Density-matrix bounds for H₂PSH along its umbrella motion at P, (8e, 8o)

The model geometry is Cs, with these bond lengths in Å: P–S 2.13; P–H1, P–H2 1.42; S–H3 1.35. Angles: H1–P–S 97°, H3–S–P 95°. Dihedral: H1–P–S–H3 −133°. The three bonds of P make equal angles θ with a plane through it, and are tilted rigidly, at fixed azimuths, to θ = 0°, 10°, 15°, 20°, 25°, 30° and 40°. At each point H is the Coulomb Hamiltonian of 8 electrons in the 8 natural orbitals of a ¹A′ CASSCF/cc-pVDZ solution, with 13 inner orbitals (10 a′, 3 a″) kept full. This finite model is defined by its integrals in double precision, and its lower bounds say nothing about the continuum.

Orbitals at 30° (Cs labels; main atomic weights):
1 (a′): σ(P–H); P 3p 44%, H1/H2 1s 37%
2 (a′): σ(P–S, S–H3); S 3p 59%, P 3p 20%
3 (a″): σ(P–H); H1/H2 1s 54%, P 3p 44%
4 (a′): σ(P–S, S–H3); S 3p 48%, H3 1s 23%
5 (a′): σ*(P–S, P–H); H1/H2 1s 25%, P 3p 23%, P 3s 17%
6 (a′): σ*(S–H3); S 3p 43%, H3 1s 40%
7 (a″): σ*(P–H); P 3p 49%, H1/H2 1s 45%
8 (a′): σ*(P–S, P–H); P 3p 43%, H1/H2 1s 26%

E(θ) is H's lowest singlet eigenvalue, in millihartree (mEh) from −740.018 hartree. The correlation energy will mean its depth below the restricted Hartree–Fock solution of H that is reached from Φ, the closed-shell determinant of these orbitals with most weight in that state. How do the lower bounds hold up along this path, and do MP2 or coupled cluster fall below them?

Energy bounds are rounded outwards (lower ones down, upper ones up), and MP2, CCSD and CCSD(T) energies towards E. The bounds' gaps, and the percentages that follow, come from the printed numbers.

⟨H⟩ is linear in the one- and two-electron density matrices (the moments), so its minimum under conditions that every state obeys is a lower bound, here certified in interval arithmetic. The minimizing moments are called the optimum. With annihilators a, occupations n = a†a and their total N, ⟨B†B⟩ ≥ 0 for any linear combination B of monomials aa (D), a†a† (Q) or a†a (G). For aaa (T1) or a†aa (T2), the three-electron terms cancel in ⟨B†B + BB†⟩ ≥ 0. The moments are spin-invariant, and obey the sum rules ⟨X(N − 8)⟩ = ⟨XS_z⟩ = 0 for X = 1 or a†a.

Full CI gives the trial state Ψ (¹A′), which is numerically exact, so the gaps below are the lower bounds' own slack.
θ | natural occupations | weight of Φ | correlation energy | E ≤
0° | 1.99 1.98 1.97 1.97 0.04 0.02 0.02 0.02 | 0.95 | 62.9 | 0.610
10° | 1.98 1.98 1.97 1.97 0.04 0.02 0.02 0.02 | 0.95 | 64.0 | −18.126
15° | 1.98 1.98 1.97 1.97 0.04 0.02 0.02 0.02 | 0.95 | 63.1 | −33.602
20° | 1.98 1.98 1.98 1.97 0.03 0.02 0.02 0.02 | 0.95 | 61.9 | −47.586
25° | 1.98 1.98 1.98 1.97 0.03 0.02 0.02 0.02 | 0.96 | 61.1 | −57.439
30° | 1.98 1.98 1.98 1.97 0.03 0.02 0.02 0.02 | 0.96 | 61.0 | −61.329
40° | 1.98 1.98 1.97 1.97 0.03 0.03 0.02 0.02 | 0.95 | 63.7 | −45.766

Lower bounds, with each gap as a share of the correlation energy:
θ | DQ | DQG | DQG+T1 | DQG+T1+T2
0° | −117.2 (187%) | −6.67 (12%) | −0.303 (1.5%) | 0.552 (0.092%)
10° | −156.7 (217%) | −24.18 (9.5%) | −19.127 (1.6%) | −18.181 (0.086%)
15° | −159.3 (199%) | −38.84 (8.3%) | −34.501 (1.4%) | −33.648 (0.073%)
20° | −160.0 (182%) | −52.40 (7.8%) | −48.412 (1.3%) | −47.626 (0.065%)
25° | −161.2 (170%) | −62.08 (7.6%) | −58.205 (1.3%) | −57.475 (0.059%)
30° | −161.1 (164%) | −65.90 (7.5%) | −62.022 (1.1%) | −61.364 (0.057%)
40° | −165.5 (188%) | −49.98 (6.6%) | −46.392 (0.98%) | −45.808 (0.066%)
mean seconds | 0.2 | 0.4 | 0.8 | 5.7

Next is the DQG optimum, uncertified. An eigenvalue is the least value of a condition's mean square over B with coefficients of norm 1 (– if above −10⁻⁵).
θ | DQG gap | largest difference from Ψ's occupations | T1 eigenvalue | T2 eigenvalue | gap closed by T1
0° | 7.28 | 0.0051 | −0.0059 | −0.0086 | 87%
10° | 6.054 | 0.0037 | −0.0054 | −0.0090 | 83%
15° | 5.238 | 0.0040 | −0.0048 | −0.0096 | 83%
20° | 4.814 | 0.0042 | −0.0047 | −0.010 | 83%
25° | 4.641 | 0.0037 | −0.0045 | −0.0098 | 83%
30° | 4.571 | 0.0033 | −0.0039 | −0.0083 | 85%
40° | 4.214 | 0.0037 | −0.0035 | −0.0080 | 85%

At 0°, where the DQG gap is largest in mEh, Ψ has the leading weights |22220000⟩ 0.953, |20220200⟩ 0.0083, |12121001⟩ 0.0051 (digits are occupations of that point's natural orbitals, in order). The DQG optimum violates T2, for example on orbitals 1 [σ(P–S, P–H)] and 5 [σ*(P–S, P–H)]. For B = a†₁↓a₅↑a₁↑ (braces are anticommutators), {B†, B} = n₁↑(1−n₁↓)n₅↑ + (1−n₁↑)n₁↓(1−n₅↑) = n₁↓ − n₁↑n₁↓ + n₁↑n₅↑ − n₁↓n₅↑ has the mean 0.0029 in Ψ, but −0.0015 in that optimum. Alone, this inequality gives E ≥ −6.52, closing 2.1% of the gap.

That optimum also violates T1, for example on orbitals 1 [σ(P–S, P–H)], 7 [σ*(P–S)] and 8 [σ*(P–H)]. For B = a₈↑a₇↑a₁↓, {B†, B} = n₁↓n₇↑n₈↑ + (1−n₁↓)(1−n₇↑)(1−n₈↑) = 1 − n₁↓ − n₇↑ − n₈↑ + n₁↓n₇↑ + n₁↓n₈↑ + n₇↑n₈↑ has the mean 0.0027 in Ψ, but −0.0020 in that optimum. Alone, this inequality gives E ≥ −6.53, closing 1.9% of the gap.

At 30°, Ψ has the leading weights |22220000⟩ 0.955, |22200200⟩ 0.0045, |12121010⟩ 0.0044. The DQG optimum violates T2, for example on orbitals 1 [σ(P–H)], 5 [σ*(P–S, P–H)], 7 [σ*(P–H)] and 8 [σ*(P–S, P–H)]. Take B₁ = a†₅↓a₇↑a₁↑, B₂ = a†₈↓a₇↑a₁↑, B₃ = a†₇↓a₈↑a₁↑ and B₄ = a†₇↓a₅↑a₁↑.
rounded mean of | Ψ | DQG
{B₁†, B₁} = n₁↑(1−n₅↓)n₇↑ + (1−n₁↑)n₅↓(1−n₇↑) = n₅↓ − n₁↑n₅↓ + n₁↑n₇↑ − n₅↓n₇↑ | 0.0085 | 0.0109
{B₂†, B₂} = n₁↑n₇↑(1−n₈↓) + (1−n₁↑)(1−n₇↑)n₈↓ | 0.0077 | 0.0101
{B₃†, B₃} = n₁↑(1−n₇↓)n₈↑ + (1−n₁↑)n₇↓(1−n₈↑) | 0.0083 | 0.0074
{B₄†, B₄} = n₁↑n₅↑(1−n₇↓) + (1−n₁↑)(1−n₅↑)n₇↓ | 0.0097 | 0.0055
{B₁†, B₂} = −[n₁↑n₇↑ − (1−n₁↑)(1−n₇↑)]a†₈↓a₅↓ = (1 − n₁↑ − n₇↑)a†₈↓a₅↓ | 0.0000 | 0.0004
{B₁†, B₃} = [n₁↑ + (1−n₁↑)]a†₇↑a†₇↓a₈↑a₅↓ = a†₇↑a†₇↓a₈↑a₅↓ | −0.0024 | −0.0022
{B₁†, B₄} = −[n₁↑ + (1−n₁↑)]a†₇↑a†₇↓a₅↓a₅↑ = −a†₇↑a†₇↓a₅↓a₅↑ | −0.0031 | −0.0040
{B₂†, B₃} = −[n₁↑ + (1−n₁↑)]a†₇↑a†₇↓a₈↓a₈↑ = −a†₇↑a†₇↓a₈↓a₈↑ | −0.0030 | −0.0044
{B₂†, B₄} = −[n₁↑ + (1−n₁↑)]a†₇↑a†₇↓a₈↓a₅↑ = −a†₇↑a†₇↓a₈↓a₅↑ | −0.0024 | −0.0022
{B₃†, B₄} = [n₁↑(1−n₇↓) − (1−n₁↑)n₇↓]a†₈↑a₅↑ = (n₁↑ − n₇↓)a†₈↑a₅↑ | −0.0047 | −0.0044
For B = B₁ + B₂ + 2B₃ + 2B₄, the last column gives ⟨B†B + BB†⟩ = 0.0109 + 0.0101 + 4×0.0074 + 4×0.0055 + 2×0.0004 − 4×0.0022 − 4×0.0040 − 4×0.0044 − 4×0.0022 − 8×0.0044 = −0.0130, against 0.0070 in Ψ. Alone, this 4×4 block gives E ≥ −65.76, closing 3.1% of the gap.

That optimum also violates T1, for example on orbitals 1, 3 [σ(P–H)], 5 [σ*(P–S, P–H)], 7 [σ*(P–H)] and 8 [σ*(P–S, P–H)]. Take B₁ = a₈↑a₇↑a₃↓ and B₂ = a₈↑a₅↑a₁↓.
rounded mean of | Ψ | DQG
{B₁†, B₁} = n₃↓n₇↑n₈↑ + (1−n₃↓)(1−n₇↑)(1−n₈↑) = 1 − n₃↓ − n₇↑ − n₈↑ + n₃↓n₇↑ + n₃↓n₈↑ + n₇↑n₈↑ | 0.0028 | 0.0023
{B₂†, B₂} = n₁↓n₅↑n₈↑ + (1−n₁↓)(1−n₅↑)(1−n₈↑) | 0.0036 | 0.0009
{B₁†, B₂} = [n₈↑ + (1−n₈↑)]a†₃↓a†₇↑a₅↑a₁↓ = a†₃↓a†₇↑a₅↑a₁↓ | −0.0027 | −0.0023
In the last column the cross term's size exceeds the Cauchy–Schwarz limit √(0.0023×0.0009) = 0.0014. For B = B₁ + B₂, ⟨B†B + BB†⟩ = 0.0023 + 0.0009 − 2×0.0023 = −0.0014, against 0.0010 in Ψ. Alone, this 2×2 block gains next to nothing.

At 40°, Ψ has the leading weights |22220000⟩ 0.951, |12121001⟩ 0.0067, |22022000⟩ 0.0063. The DQG optimum violates T2, for example on orbitals 2 [σ(S–H3)], 4 [σ(P–S, S–H3)], 6 [σ*(P–S)] and 7 [σ*(S–H3)]. Take B₁ = a†₆↓a₇↑a₄↓ and B₂ = a†₇↓a₇↑a₂↓.
rounded mean of | Ψ | DQG
{B₁†, B₁} = n₄↓(1−n₆↓)n₇↑ + (1−n₄↓)n₆↓(1−n₇↑) = n₆↓ − n₄↓n₆↓ + n₄↓n₇↑ − n₆↓n₇↑ | 0.0127 | 0.0123
{B₂†, B₂} = n₂↓n₇↑(1−n₇↓) + (1−n₂↓)(1−n₇↑)n₇↓ | 0.0051 | 0.0031
{B₁†, B₂} = −[n₇↑ + (1−n₇↑)]a†₄↓a†₇↓a₆↓a₂↓ = −a†₄↓a†₇↓a₆↓a₂↓ | −0.0065 | −0.0073
In the last column the cross term's size exceeds the Cauchy–Schwarz limit √(0.0123×0.0031) = 0.0062. For B = B₁ + 2B₂, ⟨B†B + BB†⟩ = 0.0123 + 4×0.0031 − 4×0.0073 = −0.0045, against 0.0071 in Ψ. Alone, this 2×2 block, the better of two tried, gives E ≥ −49.95, closing 0.7% of the gap.

MP2, CCSD (iterated from the CISD amplitudes) and CCSD(T) are floating-point values for the same H, on the restricted Hartree–Fock solution that Φ relaxes to.
θ | HOMO–LUMO gap (hartree) | MP2 | CCSD | CCSD(T)
0° | 0.75 | 21.9 | 0.87 | 0.706
10° | 0.76 | 3.6 | −17.92 | −18.050
15° | 0.79 | −12.1 | −33.444 | −33.544
20° | 0.82 | −26.4 | −47.464 | −47.540
25° | 0.84 | −36.6 | −57.345 | −57.403
30° | 0.83 | −40.5 | −61.253 | −61.299
40° | 0.77 | −24.3 | −45.697 | −45.736
All the values shown lie above the upper bounds, and so above E.

One point's lower bound and another's upper bound enclose E(0°) − E(30°), which the trial energies put at 61.939.
conditions | at least | at most | width over that
DQG | −6.67 − (−61.329) = 54.659 | 0.610 − (−65.90) = 66.51 | 19%
DQG+T1 | −0.303 − (−61.329) = 61.026 | 0.610 − (−62.022) = 62.632 | 2.6%
DQG+T1+T2 | 0.552 − (−61.329) = 61.881 | 0.610 − (−61.364) = 61.974 | 0.15%
DQG+T1 proves that 30° is the lowest of these points in this orbital space, whereas DQG cannot rule out 25°.